Gap at charge neutrality of a Dirac cone in a square superlattice with plane group p4gm

In the infinite plane, H = σ·p + U + mσz with p = −i∇ and

U = 0.4 C₁ − C₂
m = 0.3
C₁ = cos 2x + cos 2y
C₂ = sin 2x sin y − sin x sin 2y

The coordinates are the phases of the reciprocal basis vectors b₁ and b₂, the second anticlockwise of the first, and energies are in units of ħ|b₁| times the cone's velocity. Reciprocal vectors G = (h, j) have integer entries, and |G|² = h² + j². Number the bands in order as …, −1, 1, …, continuing from the bare cones. Bound Δ = min E₁(k) − max E₋₁(k).

Bounds, including those on ‖W‖ and |k| below, are rounded outwards (lower ones down, upper ones up). Percentages and bounds on Δ come from the printed numbers.

Subdivision bounds the two entries of W = U + mσz: −1.62 ≤ 0.3 + 0.4 C₁ − C₂ ≤ 1.72 and −2.22 ≤ −0.3 + 0.4 C₁ − C₂ ≤ 1.12. So ‖W‖ ≤ 2.22.

H has no lowest level, so a truncated matrix A gives no bound by itself. In the window |E| < 0.75, and for |k| ≤ 0.708, an omitted wave keeps a margin d = |G| − 0.708 − 2.22 − 0.75. If every d is positive, the omitted block of H − E has an inverse between ±1/d, even while W is being switched on. So by the Schur complement, with N states kept, bands −1 and 1 lie between levels N/2 and N/2 + 1 of A − R and the same levels of A + R, where R = Σ W|p⟩⟨p|W/d over the omitted states. A bound counts only if it falls inside the window. Where a coarse search puts the edges:

states | least d | E₋₁ at Γ, in A | certified | E₁ at Γ, in A | certified
18 | (√4 − 0.708) − 2.97 ≈ −1.68 | −0.3000 | no bound | 0.3000 | no bound
42 | (√8 − 0.708) − 2.97 ≈ −0.85 | −0.2547 | no bound | 0.1915 | no bound
90 | (√16 − 0.708) − 2.97 ≈ 0.32 | −0.2507 | [−0.33, −0.16] | 0.1848 | [0.03, 0.27]
162 | (√26 − 0.708) − 2.97 ≈ 1.42 | −0.2500 | [−0.2512, −0.2487] | 0.1746 | [0.1727, 0.1764]
274 | (√45 − 0.708) − 2.97 ≈ 3.03 | −0.24987 | [−0.24989, −0.24985] | 0.17415 | [0.17412, 0.17418]

In A, E₋₁ is too low with 18, 42, 90 or 162 states, and E₁ is too high with 18, 42, 90 or 162 states. The lattice's symmetries, with the spin turned to match and time reversed for each reflection, leave 1/8 of the zone, a triangle with corners Γ = (0, 0), X = (1/2, 0) and M = (1/2, 1/2).

k | bare cones | E₋₁ | E₁
Γ | 0, 0 | [−0.250, −0.249] | [0.174, 0.175]
X | −0.50, 0.50 | [−0.508, −0.507] | [0.427, 0.428]
M | −0.71, 0.71 | [−0.647, −0.645] | [0.562, 0.563]

A is affine in k. On a triangle, the top Ritz value of A + R in the centre's states up to band −1 is convex, and so greatest at a corner. Six triangles give E₋₁ ≤ −0.242:

corners | top Ritz value there
Γ, (1/8, 0), (1/16, 1/16) | −0.242, −0.268, −0.259
(1/16, 1/16), (1/8, 0), (1/8, 1/8) | −0.260, −0.267, −0.291
(1/8, 0), (1/4, 0), (1/8, 1/8) | −0.270, −0.327, −0.284
(1/8, 1/8), (1/4, 0), (1/4, 1/4) | −0.290, −0.314, −0.389
(1/4, 0), X, (1/4, 1/4) | −0.327, −0.488, −0.366
(1/4, 1/4), X, M | −0.389, −0.450, −0.607

For E₁, add to A − R a large multiple of the projector on the centre's states up to band −1. By its rank, the least eigenvalue is still at most the level that bounds E₁. That is concave, and so least at a corner. Six triangles give E₁ ≥ 0.166:

corners | least eigenvalue there
Γ, (1/8, 0), (1/16, 1/16) | 0.166, 0.192, 0.183
(1/16, 1/16), (1/8, 0), (1/8, 1/8) | 0.184, 0.191, 0.215
(1/8, 0), (1/4, 0), (1/8, 1/8) | 0.194, 0.251, 0.208
(1/8, 1/8), (1/4, 0), (1/4, 1/4) | 0.214, 0.238, 0.312
(1/4, 0), X, (1/4, 1/4) | 0.250, 0.409, 0.289
(1/4, 1/4), X, M | 0.312, 0.371, 0.525

Conversely, E₋₁ ≥ −0.249883 at Γ and E₁ ≤ 0.174180 there too, so Δ ≤ 0.424063. The slack is the distance to that, as a share of its size. Now bisect the worst cell repeatedly, each half keeping its parent's bound if that is better.

triangles | max E₋₁ ≤ | min E₁ ≥ | Δ ≥ | slack | time
6 + 6 | −0.242 | 0.166 | 0.408 | 3.8% | 2.2 s
24 + 24 | −0.249857 | 0.174122 | 0.423979 | 0.020% | 8.7 s

So 0.423979 ≤ Δ ≤ 0.424063. Discarding the cells whose bounds rule them out puts the maximum within 0.0079 of Γ and the minimum within 0.012 of Γ, up to symmetry.